Low levels of a charge with two screening lengths, bounded by tangent power laws

In the continuum in three dimensions, H = −½∇² + V(r) in atomic units, with V(r) = −(12e^(−r) + 2e^(−4r))/r. A level (n,ℓ) has n radial nodes and angular momentum ℓ. Bound (0,0), (0,1), (1,0), (0,2), (1,1) and (2,0), with errors relative to each level's binding energy.

Bounds are rounded outwards (lower ones down, upper ones up). Errors and gaps come from the printed numbers.

Here V′ = 12(1 + r)e^(−r)/r² + 2(1 + 4r)e^(−4r)/r² is positive, and V″ = −12(2 + 2r + r²)e^(−r)/r³ − 4(1 + 4r + 8r²)e^(−4r)/r³. If V is a convex function of h(r), each tangent c + a h lies below V and bounds every level from below, by min–max. Concavity gives upper bounds. Any contact radius t is valid. The tables round the best t, and give the tangent's a and c, the level in the potential a h, and the bound that results. Errors are measured from the middle of the node count's intervals, in the last table.

For h = −1/r, rV″ + 2V′ = −12e^(−r) − 32e^(−4r) is negative, so V is concave in h. Then a = (12 + 12t)e^(−t) + (2 + 8t)e^(−4t) and c = 12e^(−t) + 8e^(−4t). The Coulomb levels give E ≤ c − 0.5a²/N², with N = n + ℓ + 1. This is best where t³V′ = 12t(1 + t)e^(−t) + 2t(1 + 4t)e^(−4t) equals N².
level | N | t | a | c | level of a h | upper | error
(0,0) | 1 | 0.072 | 13.9017 | 17.164 | −96.629 | −79.46 | 0.75%
(0,1) | 2 | 0.31 | 12.8262 | 11.116 | −20.564 | −9.44 | 6.7%
(1,0) | 2 | 0.31 | 12.826 | 11.12 | −20.56 | −9.4 | 13%
No tangent was found that puts (0,2), (1,1) or (2,0) appreciably below the threshold.

From below, V ≥ −14/r gives E ≥ −98/N²: −98.0 for (0,0), −24.5 for (0,1), −24.5 for (1,0), −10.9 for (0,2), −10.89 for (1,1) and −10.89 for (2,0).

A validated node count gives the true levels. They are shown with the gap between the best bounds above (or the threshold, for want of an upper one), the uncertified mean radius, and the local power 1 + rV″/V′ there:
level | E between | envelope gap | ⟨r⟩ | power
(0,0) | −80.062 and −80.061 | 23% | 0.108 | −1.03
(0,1) | −10.119 and −10.118 | 149% | 0.398 | −1.19
(1,0) | −10.846 and −10.845 | 139% | 0.468 | −1.23
(0,2) | −0.4159 and −0.4158 | 2620% | 1.23 | −1.72
(1,1) | −1.040 and −1.039 | 1050% | 1.29 | −1.76
(2,0) | −1.358 and −1.357 | 802% | 1.31 | −1.77

Of the five steps between these levels in order of energy, the envelopes prove (0,0) < (1,0). Concavity in −1/r itself (Baumgartner–Grosse–Martin) puts (1,0) below (0,1), (1,1) below (0,2) and (2,0) below (1,1), in fact by 0.73, 0.62 and 0.32.